Temple's bound for LiH₃⁵⁺ as an uneven chain

Nuclei 1–4, of charges 1, 1, 1, 3, are fixed on the z axis at 0, 1.2, 2 and 3.6. An electron in ℝ³, at distances r₁, …, r₄ from them, has H = −½Δ − 1/r₁ − 1/r₂ − 1/r₃ − 3/r₄ in atomic units. We enclose its ground energy E from a trial function's mean ⟨H⟩ and variance σ².

Bounds are rounded outwards (lower ones down, upper ones up), and gaps come from the printed numbers. Each basis's ⟨H⟩ and Eckart's numerator are rounded up, and ρ and Eckart's denominator down.

The point group is C∞v, and no two sites are equivalent. The distances, which the sums use unrounded, are
site | to 1 | to 2 | to 3 | to 4 | others' charge/distance, summed | ⟨H⟩ in its 1s orbital
1 | 0 | 1.2 | 2 | 3.6 | 2.17 | −2.47
2 | 1.2 | 0 | 0.8 | 2.4 | 3.33 | −3.18
3 | 2 | 0.8 | 0 | 1.6 | 3.63 | −3.44
4 | 3.6 | 2.4 | 1.6 | 0 | 1.32 | −5.82

The ground state has no node, so the group leaves it unchanged, and all trial functions below are invariant too. If ρ is at most the next level of that symmetry, then ⟨(H−E)(H−ρ)⟩ ≥ 0, so E ≥ ⟨H⟩ − σ²/(ρ − ⟨H⟩) once ⟨H⟩ < ρ. Birman–Schwinger with N Sturmian shells on each of the 4 sites and a bounded tail certifies these floors under the first three such levels:
N | lowest | second | third | time
2 | −8.01 | −4.46 | −3.76 | 40 ms
4 | −6.59 | −3.78 | −2.82 | 30 ms
6 | −6.16 | −3.72 | −2.68 | 40 ms
8 | −6.01 | −3.70 | −2.64 | 80 ms
12 | −5.90 | −3.69 | −2.62 | 0.2 s
20 | −5.853 | −3.680 | −2.606 | 2.7 s
So take ρ = −3.68.

As a first trial function u, add up
4e^(−r₄²) + 10e^(−8r₄²).
With T = −½Δ and V = T − H, normalized u has ⟨T⟩ = 3.45, ⟨V⟩ = 9.01, ‖Tu‖² = 42.36, 2⟨Tu,Vu⟩ = 123.34 and ⟨V²⟩ = 133.46. So ⟨H⟩ is in [−5.57, −5.56] and σ² = ‖Hu‖² − ⟨H⟩² ≈ 42.36 − 123.34 + 133.46 − 30.92, from unrounded integrals, is at most 21.6, which gives E ≥ −5.57 − 21.6/1.88 ≥ −17.1.

Now give each site Gaussians with exponents 0.2×2.5ʲ, j = 0–31 for s, 1–10 for p, 1–6 for d and 2–4 for f, and keep their combinations of that symmetry; the interval integrals take 5.0 s. Temple uses the Ritz vector, and Lehmann's bound is Temple's maximized over the basis, which grows in j or in angular momentum, whichever gives the smaller σ². The split is the percentage of σ² within 0.04 of a site, from 0.04 to 0.4, and beyond 0.4 (uncertified).
basis | size | ⟨H⟩ | σ² ≤ | split | Temple | Lehmann | its gap/(−E)
s, j≤3 | 16 | −5.394 | 19.8 | 38/54/8 | −16.95 | −10.67 | 90%
s, j≤6 | 28 | −5.814 | 15.1 | 87/13/<1 | −12.89 | −8.50 | 46%
s, j≤10 | 44 | −5.827 | 3.07 | 98/1/1 | −7.26 | −6.72 | 15%
s, j≤15 | 64 | −5.827 | 0.361 | 88/2/10 | −6.00 | −5.99 | 2.8%
s, j≤20 | 84 | −5.8273 | 0.0747 | 43/9/48 | −5.863 | −5.855 | 0.47%
sp, j≤20 | 124 | −5.8342 | 0.0350 | 93/1/6 | −5.851 | −5.850 | 0.27%
sp, j≤25 | 144 | −5.83424 | 0.00586 | 57/7/36 | −5.8370 | −5.8366 | 0.040%
sp, j≤31 | 168 | −5.834244 | 0.00285 | 12/14/74 | −5.83557 | −5.83505 | 0.014%
spd, j≤31 | 192 | −5.834369 | 0.000764 | 34/16/50 | −5.83473 | −5.83464 | 0.0046%
spdf, j≤31 | 204 | −5.834376 | 0.000486 | 46/11/43 | −5.83461 | −5.83458 | 0.0035%
In the last row Temple's bound is 0.000486/2.15 ≈ 0.00023 under ⟨H⟩, and beats the Sturmian floor −5.853.

Raising the top exponent from 1907 to 186265 divides σ² by 8.5 and lifts Temple's bound by 1.3, while the unrounded ⟨H⟩ moves by 6×10⁻⁵. A missing cusp costs variance in proportion to (charge × ψ)² at the site. The best ψ has |ψ| = 0.0010 at {1}, |ψ| = 0.018 at {2}, |ψ| = 0.082 at {3} and |ψ| = 2.9 at {4}, which, counting every site, predicts shares of <1%, <1%, <1% and 100%; within 0.04 of the sites, the row s, j≤10 has <1%, <1%, <1% and 100%. In the row s, j≤6, Lehmann's vector cuts Temple's error, measured from −5.834376, 2.6-fold although only 18% of it is the wanted state; 80% is the last row's second Ritz state, at −3.68.

Leaving out some of the 204 functions moves the two unrounded bounds as follows:
left out | ⟨H⟩ rises by | Lehmann falls by
j>10 | 6.0×10⁻⁵ | 0.47
exponents up to 0.5 | 0.0015 | 0.0027
p | 0.00082 | 0.0016
d | 3.2×10⁻⁵ | 0.00022
f | 6.6×10⁻⁶ | 6.1×10⁻⁵
those on {1} | 3.8×10⁻⁷ | 3.1×10⁻⁶
those on {2} | 7.0×10⁻⁶ | 1.4×10⁻⁵
those on {3} | 0.00017 | 0.00023
those on {4} | 1.3 | 0.72

With ρ = −4.46 from N = 2, Temple's last gap would be 0.00035 in place of 0.00023. Lehmann's method with two levels under ρ = −2.61 gives E ≥ −5.83451. Its floor for the second level of this symmetry, with the second Ritz value, puts that level in [−3.677674, −3.677598], which is [2.15670, 2.15692] above E. By Eckart's inequality, at most (⟨H⟩ − E)/(ρ − E) ≤ 0.00014/2.15 ≤ 6.6×10⁻⁵ of the last Ritz vector's squared norm lies outside the true state. Altogether −5.83451 ≤ E ≤ −5.834376.